A moment bootstrap for the attractive Hubbard model on a chain with hexagons and four sites per cell at n = 1

Spin-½ electrons move on an infinite one-dimensional lattice with sites A, B, C and D in each cell. Each cell's bonds, with the far end's cell offset in brackets, are of four types:
  α: A–C, B–A(1)
  β: A–D
  γ: B–C
  δ: D–D(1)
Coordination numbers are 3 for A and D, and 2 for B and C.

  H = −Σ_bonds t T_ij + Σ_sites (U/2) q_i²,

with T_ij = Σ_σ (c†_iσ c_jσ + h.c.) and q_i = n_i − 1. Here t = 1 and U = −6. There is n = 1 electron per site, and e is the ground-state energy per site. Which families of operators raise the lower bound on e most?

Bounds on e are rounded outwards (lower ones down, upper ones up). Gaps and percentages come from the rounded bounds.

For any operators O_a, the matrix ⟨O_a† O_b⟩ is positive semidefinite. The expectation values (moments) of a ground state averaged over the symmetries of H, particle–hole included, obey this. So the least energy of all symmetric moments that do, and that have the given density, is a lower bound, which a sum of squares certifies. Sites are named by position, so B1 is site B of cell 1. The equations of motion
  [c↑(A1), H] = −[c↑(B0) + c↑(C1) + c↑(D1)] − 6(n↓(A1) − ½) c↑(A1),
  [c↑(B0), H] = −6(n↓(B0) − ½) c↑(B0) − [c↑(C0) + c↑(A1)],
  [c↑(D1), H] = −[c↑(D0) + c↑(A1) + c↑(D2)] − 6(n↓(D1) − ½) c↑(D1)
suggest which O to try.

Positive density matrices on single bonds, kept throughout, give e ≥ −4.4155. At that optimum the amplitudes g = ⟨c†_i↑ c_j↑⟩ around site A have Σg² = 3 × 0.4287575² ≈ 0.551, above Pauli's limit ⟨n↑⟩(1 − ⟨n↑⟩) = 0.500 × 0.500 ≈ 0.250. Operators are taken from windows: those of radius 0 to 4, counted in bonds, around the site A0 hold 1, 4, 8, 12 and 18 sites. Taking as O every c_i and c†_i in the largest window gives −4.1325. That optimum has Σg² = 2 × 0.2975² + 0.2561² ≈ 0.243. The site is empty, spin up, spin down or doubly occupied with probabilities 0.451, 0.049, 0.049 and 0.451, for which Cauchy–Schwarz allows 0.049(√0.451 + √0.451)² ≈ 0.088, so no state has these moments. Adding b_iσ = (2n_i,−σ − 1)c_iσ gives −3.6322. With windows of radius 0, 1, 2, 3 and 4 this bound is −4.4155, −3.9698, −3.6564, −3.6344 and −3.6322.

Upper bounds come from trial states. Uncorrelated sites, filled at random so as to minimize just the on-site terms, have energy −3. A Hartree–Fock state in a doubled cell (densities that differ by up to 1.79 on equivalent sites) gives e ≤ −3.3994. Matrix-product states of bond dimension 16, 40 and 100 give e ≤ −3.4708, −3.4945 and −3.4967. A gap is the distance from a lower bound to −3.4967, relative to the energy −3 + 3.4967 = 0.4967 gained over the uncorrelated sites.

Each round now tries every remaining family and keeps the best. One-site operators fill the window of radius 3, and the others that of radius 2, which has 7 bonds. Here a pair i, j is a bond; a triple i, j, k is any three connected sites; l is two bonds from i; S is the spin. Adjoints and all spin components are included. The 3-site ρ is the density matrix of the sites A0 C0 D0, B0 A1 C1, A0 B0 C0, A0 D0 D1 and D0 D1 D2. A ground state also has ⟨[H, O]⟩ = 0, which is tried for number-conserving O of low degree whose equation needs no new moments. Each entry is the rise of the rounded lower bound, in percent of the distance 0.1355 from −3.6322 to the upper bound, and 0 stands for anything under 0.05.
family | new moments at first | round 1 | round 2 | round 3 | round 4 | round 5 | round 6
{n_i, n_i², S_i, c†_i c_j} | 132 | 0 | 0 | 0 | 0 | 0 | 0
{c_i c_i, c_i c_j} | 44 | 0 | 0 | 0 | 0 | 0 | 0
q_i c_j | 110 | 15.9 | 7.0 | 1.3 | 0.7 | 1.3 | 8.5
S_i c_j | 122 | 29.0 | kept | kept | kept | kept | kept
c†_i c_j c_j | 107 | 10.1 | 2.7 | 1.1 | 0.7 | 2.1 | kept
S_i b_j | 122 | 22.4 | 15.4 | kept | kept | kept | kept
q_i b_j | 110 | 17.5 | 3.6 | 1.7 | 1.1 | 1.6 | 4.1
q_i q_j c_k | 385 | 0 | 0 | 0 | 0 | 0.4 | 1.6
c_i c_l | 60 | 0 | 0 | 0 | 0 | 0 | 0
S_i c_l | 214 | 2.1 | 10.4 | 6.8 | kept | kept | kept
3-site ρ | 166 | 13.7 | 8.6 | 2.2 | 1.2 | kept | kept
⟨[H, O]⟩ = 0 | 0 | 0 | 0.7 | 0.1 | 0.1 | 0.4 | 0.4
Once S_i c_j is in, the gain from S_i c_l grows from 2.1% to 10.4%. Once c†_i c_j c_j is in, the gain from q_i c_j grows from 1.3% to 8.5%. Most of what q_i b_j offered in round 1 is also supplied by S_i c_j.

In the ladder each row adds to those above it. The last columns are some uncertified means at one optimum. Sums and limits use their unrounded values.
added | moments | largest matrix | seconds for this solve alone | lower bound | gap | q_i² on B and C | T_ij on α | T_ij on β | T_ij on γ | T_ij on δ | Σg² | its Cauchy–Schwarz limit
bonds only | 27 | 4 | <0.1 | −4.4155 | 185% | 0.757 | 1.715 | 1.715 | 1.715 | 1.715 | 0.551 | 0.184
c_i | 41 | 18 | <0.1 | −4.1325 | 128% | 0.902 | 1.190 | 1.025 | 1.190 | 1.036 | 0.243 | 0.088
b_i | 89 | 36 | <0.1 | −3.6322 | 27% | 0.883 | 0.823 | 0.777 | 0.923 | 0.782 | 0.122 | 0.130
S_i c_j | 211 | 50 | <0.1 | −3.5929 | 19% | 0.878 | 0.818 | 0.774 | 0.895 | 0.793 | 0.121 | 0.141
S_i b_j | 373 | 64 | 0.1 | −3.5721 | 15% | 0.873 | 0.794 | 0.765 | 0.911 | 0.799 | 0.115 | 0.142
S_i c_l | 712 | 84 | 0.5 | −3.5629 | 13% | 0.875 | 0.786 | 0.750 | 0.894 | 0.800 | 0.112 | 0.142
3-site ρ | 818 | 84 | 0.7 | −3.5613 | 13% | 0.876 | 0.791 | 0.751 | 0.877 | 0.798 | 0.113 | 0.143
c†_i c_j c_j | 984 | 98 | 1 | −3.5584 | 12% | 0.876 | 0.784 | 0.743 | 0.874 | 0.795 | 0.111 | 0.141
q_i c_j | 1174 | 112 | 2 | −3.5469 | 10% | 0.876 | 0.753 | 0.728 | 0.897 | 0.781 | 0.104 | 0.135
all the others at once | 2098 | 150 | 4 | −3.5397 | 8.7% | 0.874 | 0.747 | 0.720 | 0.903 | 0.803 | 0.102 | 0.136
A spin with three neighbours has Σ_j S_i·S_j ≥ −1.25. In the row 'c_i', site A holds a spin with probability 0.098, which allows −0.123, yet the sum is −0.201. The later rows respect this to 0.01 at that site.

From the bound −3.5469 after round 6, leaving out c_i costs 0.0503; b_i costs 0.0348; c†_i c_j c_j costs 0.0127; q_i c_j costs 0.0115; S_i c_j costs 0.0114; 3-site ρ costs 0.0051; S_i c_l costs 0.0027; S_i b_j costs 0.0024.

The gap 0.0430 of the best bound splits among the terms of H by the difference of their uncertified means:
term | coefficient per site | mean in the bound | in the best trial state | part of the gap
q_i² on A | −0.75 | 0.83820 | 0.83974 | −0.0012
q_i² on B and C | −1.5 | 0.87428 | 0.87536 | −0.0016
q_i² on D | −0.75 | 0.82624 | 0.83949 | −0.0099
T_ij on α bonds | −0.5 | 0.74689 | 0.67396 | 0.0365
T_ij on β bonds | −0.25 | 0.71993 | 0.77586 | −0.0140
T_ij on γ bonds | −0.25 | 0.90281 | 0.91802 | −0.0038
T_ij on δ bonds | −0.25 | 0.80295 | 0.65548 | 0.0369
These approximate parts add up to 0.0429.

Result: −3.5397 ≤ e ≤ −3.4967, a gap of 8.7%. The best mean-field energy found, −3.3994, is too high by 0.0973 to 0.1403.